The saturation field of the spin-1 Heisenberg J₁–J₃ chain with biquadratic exchange

Each site n ∈ ℤ has a spin Sₙ of length 1 (ħ = 1), and

H = H₀ − h Sᶻ_total, with H₀ = Σₙ [−Sₙ·Sₙ₊₁ + 2 Sₙ·Sₙ₊₃ + (Sₙ·Sₙ₊₁)² − 2 (Sₙ·Sₙ₊₃)²].

Bracket h_sat, the least h at which the polarized state is a ground state.

Bounds and percentage ranges are rounded outwards (lower ends down, upper ends up), but values after ≈ are rounded to the nearest. Excesses come from the printed numbers.

The polarized state has ⟨H₀⟩ = −1 + 2 × 1 + 1 − 2 × 1 = 0 per site. A magnon (one spin lowered by a step) of momentum k costs h + T(k), with T(k) = −2 − 2 cos k + 4 cos 3k.

With u = cos k, h + T = h + 16u³ − 14u − 2. This is h at k = 0 and h − 4 at k = π. Over all k, the largest root in h occurs at k ≈ 0.318π. Below it a magnon lowers the energy, so h_sat ≥ h₁ = (18 + 7√42)/9 ≈ 7.04058.

N magnons that change H₀ by E prove h_sat ≥ −E/N. A site named twice is lowered twice. On Bloch sums of the magnon pairs S₁S₁, S₁S₂, S₁S₄ and S₁S₇ with momentum 0, H₀ changes by [[−8, −4, 8, 0], [−4, −4, 0, 0], [8, 0, −4, 4], [0, 0, 4, −4]], with lowest level at most −15.6228, so h_sat ≥ 7.8114, above h₁. Each row below limits the span from the first magnon to the last, in sites, which cramps the larger N.

N | greatest span | states | momentum | mean span | h_sat ≥ | above h₁?
2 | 48 | 49 | 0.67π | 1.4 | 8.6143 | yes
3 | 24 | 324 | π | 4.5 | 8.5102 | yes
4 | 12 | 430 | 0.67π | 4.5 | 8.7261 | yes
5 | 8 | 378 | 0.35π | 4.5 | 8.3379 | yes
6 | 6 | 216 | 0 | 3.6 | 8.3755 | yes

The four magnons favour S₁S₁S₂S₂ (14%), S₁S₁S₃S₃ (7.2%) and S₁S₂S₂S₄ (5.9%), with the rest spread over other configurations. A matrix-product state of bond dimension 16 has ⟨H₀⟩ ≤ −2.99934 and ⟨Sᶻ⟩ ≥ 0.65895 per site, which gives h_sat ≥ (0 + 2.99934)/(1 − 0.65895) ≥ 8.7944.

From above, H is the sum of the translates of

K = −(1/3) (S₁·S₂ + S₂·S₃ + S₃·S₄) + 2 S₁·S₄ + (1/3) [(S₁·S₂)² + (S₂·S₃)² + (S₃·S₄)²] − 2 (S₁·S₄)² − h[(1/4) (Sᶻ₁ + Sᶻ₂ + Sᶻ₃ + Sᶻ₄)],

whose polarized state lies below all its states with 1, 2, 3 and 4 magnons beyond h ≈ 14.761, 22.319, 14.879 and 11.159 respectively (no larger number needs more than the highest of these), so h_sat ≤ 22.319. Longer runs of sites, and added terms that cancel between translates, give these upper bounds:

cluster | equal shares | best terms added | excess over 8.7944 | time
S₁…S₄ | 22.319 | 10.906 | 24% | 0.07 s
S₁…S₅ | 13.543 | 10.834 | 23% | 0.2 s

So 8.7944 ≤ h_sat ≤ 10.834, which exceeds h₁ by 24.9 to 53.9%. The lower bound comes from the matrix-product state, and the upper from the row S₁…S₅, by separate certificates that are not printed.

With coupling g on (Sₙ·Sₙ₊₃)², and 2, 3 and 4 magnons kept within spans of only 32, 16 and 10 sites, which can understate or hide their binding:

g | h₁ | reached at | from 2 to 4 magnons | best upper bound on S₁…S₅
−0.5 | (18 + 7√42)/9 ≈ 7.0406 | k ≈ 0.318π | not needed | 7.0406
−1 | (18 + 7√42)/9 ≈ 7.0406 | k ≈ 0.318π | 7.1706 (N = 3) | 7.9042
−3 | (18 + 7√42)/9 ≈ 7.0406 | k ≈ 0.318π | 10.8797 (N = 2) | 13.7966
−4 | (18 + 7√42)/9 ≈ 7.0406 | k ≈ 0.318π | 13.2785 (N = 2) | 16.7730
−6 | (18 + 7√42)/9 ≈ 7.0406 | k ≈ 0.318π | 18.1834 (N = 2) | 22.7448